A sum of squares for the Hubbard model on a graph of six sites and eight bonds

The operator cᵢσ removes an electron of spin σ, with nᵢσ = c†ᵢσcᵢσ and nᵢ = nᵢ↑ + nᵢ↓. Summing over both spins, over all sites and over the bonds 1–2, 1–3, 2–4, 3–4, 3–5, 3–6, 4–5, 4–6, H = −Σ t(c†ᵢσcⱼσ + h.c.) + Σ U nᵢ↑nᵢ↓. There are N particles. Enclose the lowest eigenvalue E₀ for
  (a) t = −2; U = 3; N = 2
  (b) t = 3; U = 4; N = 6

Bounds are rounded outwards (lower ones down, upper ones up). Unless stated otherwise, percentages come from the rounded numbers as printed.

(a) The aim is to write the energy as a constant plus squares A†A, whose means cannot be negative. H is unchanged by complex conjugation, ↑ ↔ ↓ and the site permutations (5 6) and (1 2)(3 4). Average the ground state over the group that these generate, and write ≃ between operators that then have equal means. Then H ≃ 8c†₁↑c₂↑ + 16c†₁↑c₃↑ + 8c†₃↑c₄↑ + 32c†₃↑c₅↑ + 6n₁↑n₁↓ + 6n₃↑n₃↓ + 6n₅↑n₅↓. Take
  A₁ = c₂↑ − c₃↑ − 2c₆↑
    A₁†A₁ = n₂↑ + n₃↑ + 4n₆↑ − (c†₂↑c₃↑ + 2c†₂↑c₆↑ − 2c†₃↑c₆↑ + h.c.) ≃ n₁↑ + n₃↑ + 4n₅↑ − 2c†₁↑c₄↑ − 4c†₁↑c₅↑ + 4c†₃↑c₅↑
  A₂ = 2c₁↑ + 3c₃↑ + c₄↑ + 2c₅↑
    A₂†A₂ = 4n₁↑ + 9n₃↑ + n₄↑ + 4n₅↑ + (6c†₁↑c₃↑ + 2c†₁↑c₄↑ + 4c†₁↑c₅↑ + 3c†₃↑c₄↑ + 6c†₃↑c₅↑ + 2c†₄↑c₅↑ + h.c.) ≃ 4n₁↑ + 10n₃↑ + 4n₅↑ + 12c†₁↑c₃↑ + 4c†₁↑c₄↑ + 8c†₁↑c₅↑ + 6c†₃↑c₄↑ + 16c†₃↑c₅↑
  A₃ = n₂↑ + c†₂↑c₁↑ (a G condition, as squares of one-body operators are called)
    A₃†A₃ = n₁↑ + n₂↑ − n₁↑n₂↑ + (c†₁↑c₂↑ + h.c.) ≃ 2n₁↑ + 2c†₁↑c₂↑ − n₁↑n₂↑
  (Σn − 2) ≃ −2 + 4n₁↑ + 4n₃↑ + 4n₅↑, whose mean is 0
Let W = 8A₁†A₁ + 4A₂†A₂ + 12A₃†A₃ − 12(Σn − 2), and compare it with the energy term by term:
operator | coefficient in W | in 3H
c†₁↑c₂↑ | 12·2 = 24 | 24
c†₁↑c₃↑ | 4·12 = 48 | 48
c†₃↑c₄↑ | 4·6 = 24 | 24
c†₃↑c₅↑ | 8·4 + 4·16 = 96 | 96
n₁↑n₁↓ | 0 | 18
n₃↑n₃↓ | 0 | 18
n₅↑n₅↓ | 0 | 18
n₁↑ | 8 + 4·4 + 12·2 − 12·4 = 0 | 0
c†₁↑c₄↑ | 8·(−2) + 4·4 = 0 | 0
c†₁↑c₅↑ | 8·(−4) + 4·8 = 0 | 0
n₃↑ | 8 + 4·10 − 12·4 = 0 | 0
n₅↑ | 8·4 + 4·4 − 12·4 = 0 | 0
n₁↑n₂↑ | 12·(−1) = −12 | 0
1 | −12·(−2) = 24 | 0
So 3H ≃ W − 24 + 18n₁↑n₁↓ + 12n₁↑n₂↑ + 18n₃↑n₃↓ + 18n₅↑n₅↓. As ⟨W⟩ ≥ 0 and products of n's have means in [0, 1] and the other terms in [−½, ½], E₀ ≥ −8.

For an upper bound, fill the orbital (1, −1, −1, 1, 0, 0) with both spins. Then γᵢⱼ = ⟨c†ᵢcⱼ⟩ for one spin is the sum of vᵢvⱼ/|v|² over the orbitals v, so γ₁₁ = γ₂₂ = γ₃₃ = γ₄₄ = 1/4, γ₅₅ = γ₆₆ = γ₃₅ = γ₃₆ = γ₄₅ = γ₄₆ = 0, γ₁₂ = γ₁₃ = γ₂₄ = γ₃₄ = −1/4. By Wick's theorem, ⟨nᵢnⱼ⟩ = γᵢᵢγⱼⱼ − γᵢⱼ², without the last term for opposite spins, so ⟨n₁↑n₁↓⟩ = ⟨n₂↑n₂↓⟩ = ⟨n₃↑n₃↓⟩ = ⟨n₄↑n₄↓⟩ = 1/16, ⟨n₅↑n₅↓⟩ = ⟨n₆↑n₆↓⟩ = 0. This gives 32·(−1/4) = −8 from the hopping and 12·(1/16) = 3/4 from the interaction. So ⟨H⟩ = −29/4 = −7.25.

Hence −8 ≤ E₀ ≤ −7.25, a gap of 9.4% of the energy that the trial state gains by hopping (8). Numerically (uncertified) E₀ ≈ −7.4618, so the lower bound has 72% of the slack. Of the unrounded lower bound's slack in the ground state, in shares rounded to add up, the squares in turn hold 4%, 14%, 13%, and the leftover terms 69%.

(b) Average as before. Then H ≃ −12c†₁↑c₂↑ − 24c†₁↑c₃↑ − 12c†₃↑c₄↑ − 48c†₃↑c₅↑ + 8n₁↑n₁↓ + 8n₃↑n₃↓ + 8n₅↑n₅↓. Take
  A₁ = 9c₁↑ − 4c₂↑ − 9c₃↑ + 5c₅↑ + 5c₆↑
    A₁†A₁ = 81n₁↑ + 16n₂↑ + 81n₃↑ + 25n₅↑ + 25n₆↑ − (36c†₁↑c₂↑ + 81c†₁↑c₃↑ − 45c†₁↑c₅↑ − 45c†₁↑c₆↑ − 36c†₂↑c₃↑ + 20c†₂↑c₅↑ + 20c†₂↑c₆↑ + 45c†₃↑c₅↑ + 45c†₃↑c₆↑ − 25c†₅↑c₆↑ + h.c.) ≃ 97n₁↑ + 81n₃↑ + 50n₅↑ − 72c†₁↑c₂↑ − 162c†₁↑c₃↑ + 72c†₁↑c₄↑ + 100c†₁↑c₅↑ − 180c†₃↑c₅↑ + 50c†₅↑c₆↑
  A₂ = 3c†₁↑ + 11c†₂↑ − 8n₂↓c†₂↑
    A₂†A₂ = 130 − 9n₁↑ − 121n₂↑ − 112n₂↓ + 112n₂↑n₂↓ − (33c†₁↑c₂↑ − 24n₂↓c†₁↑c₂↑ + h.c.) ≃ 130 − 242n₁↑ − 66c†₁↑c₂↑ + 112n₁↑n₁↓ + 48n₁↑c†₁↓c₂↓
  A₃ = 3c†₁↑ + 2c†₂↑ + 8c†₃↑ + 7c†₄↑ + 5c†₅↑ + 5c†₆↑
    A₃†A₃ = 176 − 9n₁↑ − 4n₂↑ − 64n₃↑ − 49n₄↑ − 25n₅↑ − 25n₆↑ − (6c†₁↑c₂↑ + 24c†₁↑c₃↑ + 21c†₁↑c₄↑ + 15c†₁↑c₅↑ + 15c†₁↑c₆↑ + 16c†₂↑c₃↑ + 14c†₂↑c₄↑ + 10c†₂↑c₅↑ + 10c†₂↑c₆↑ + 56c†₃↑c₄↑ + 40c†₃↑c₅↑ + 40c†₃↑c₆↑ + 35c†₄↑c₅↑ + 35c†₄↑c₆↑ + 25c†₅↑c₆↑ + h.c.) ≃ 176 − 13n₁↑ − 113n₃↑ − 50n₅↑ − 12c†₁↑c₂↑ − 76c†₁↑c₃↑ − 74c†₁↑c₄↑ − 100c†₁↑c₅↑ − 112c†₃↑c₄↑ − 300c†₃↑c₅↑ − 50c†₅↑c₆↑
  A₄ = c†₂↑c₁↑ − 2n₂↑n₂↓
    A₄†A₄ = n₁↑ − n₁↑n₂↑ + 4n₂↑n₂↓ − (2n₂↓c†₁↑c₂↑ + h.c.) ≃ n₁↑ + 4n₁↑n₁↓ − n₁↑n₂↑ − 4n₁↑c†₁↓c₂↓
  A₅ = 1 − n₅↑ − n₅↓ (a G condition)
    A₅² = 1 − n₅↑ − n₅↓ + 2n₅↑n₅↓ ≃ 1 − 2n₅↑ + 2n₅↑n₅↓
  (Σn − 6) ≃ −6 + 4n₁↑ + 4n₃↑ + 4n₅↑, whose mean is 0
Let W = 2A₁†A₁ + A₂†A₂ + 2A₃†A₃ + 12A₄†A₄ + 32A₅² + 16(Σn − 6):
operator | in W | in 20H
c†₁↑c₂↑ | 2·(−72) − 66 + 2·(−12) = −234 | −240
c†₁↑c₃↑ | 2·(−162) + 2·(−76) = −476 | −480
c†₃↑c₄↑ | 2·(−112) = −224 | −240
c†₃↑c₅↑ | 2·(−180) + 2·(−300) = −960 | −960
n₁↑n₁↓ | 112 + 12·4 = 160 | 160
n₃↑n₃↓ | 0 | 160
n₅↑n₅↓ | 32·2 = 64 | 160
n₁↑ | 2·97 − 242 + 2·(−13) + 12 + 16·4 = 2 | 0
c†₁↑c₅↑ | 2·100 + 2·(−100) = 0 | 0
c†₁↑c₄↑ | 2·72 + 2·(−74) = −4 | 0
n₃↑ | 2·81 + 2·(−113) + 16·4 = 0 | 0
n₅↑ | 2·50 + 2·(−50) + 32·(−2) + 16·4 = 0 | 0
c†₅↑c₆↑ | 2·50 + 2·(−50) = 0 | 0
n₁↑c†₁↓c₂↓ | 48 + 12·(−4) = 0 | 0
n₁↑n₂↑ | 12·(−1) = −12 | 0
1 | 130 + 2·176 + 32 + 16·(−6) = 418 | 0
So 20H ≃ W − 418 − 2n₁↑ − 6c†₁↑c₂↑ − 4c†₁↑c₃↑ + 4c†₁↑c₄↑ − 16c†₃↑c₄↑ + 12n₁↑n₂↑ + 160n₃↑n₃↓ + 96n₅↑n₅↓. Thus E₀ ≥ (−418 − 2 − 3 − 2 − 2 − 8)/20 = −87/4 = −21.75.

For an upper bound, fill the orthogonal orbitals (0, 2, 0, 2, 2, −1), (1, −1, 4, 2, 1, 4) and (2, 1, 0, 0, −1, 0) with both spins. Then γ₁₁ = 9/13, γ₂₂ = γ₅₅ = 1/2, γ₃₃ = γ₄₄ = γ₃₆ = 16/39, γ₆₆ = 19/39, γ₁₂ = 4/13, γ₁₃ = γ₃₅ = 4/39, γ₂₄ = 10/39, γ₃₄ = 8/39, γ₄₅ = 14/39, γ₄₆ = 2/39. By Wick's theorem, ⟨n₁↑n₁↓⟩ = 81/169, ⟨n₂↑n₂↓⟩ = ⟨n₅↑n₅↓⟩ = 1/4, ⟨n₃↑n₃↓⟩ = ⟨n₄↑n₄↓⟩ = 256/1521, ⟨n₆↑n₆↓⟩ = 361/1521. This gives −12·(4/13) − 24·(4/39) − 12·(10/39) − 12·(8/39) − 12·(16/39) − 12·(14/39) − 12·(2/39) = −280/13 from the hopping and 4·(81/169) + 8·(1/4) + 8·(256/1521) + 4·(361/1521) = 1050/169 from the interaction. So ⟨H⟩ = −2590/169 ≤ −15.3254.

Hence −21.75 ≤ E₀ ≤ −15.3254, a gap of 30% of the energy that the trial state gains by hopping (21.538). Numerically E₀ ≈ −17.4324, so the lower bound has 67% of the slack.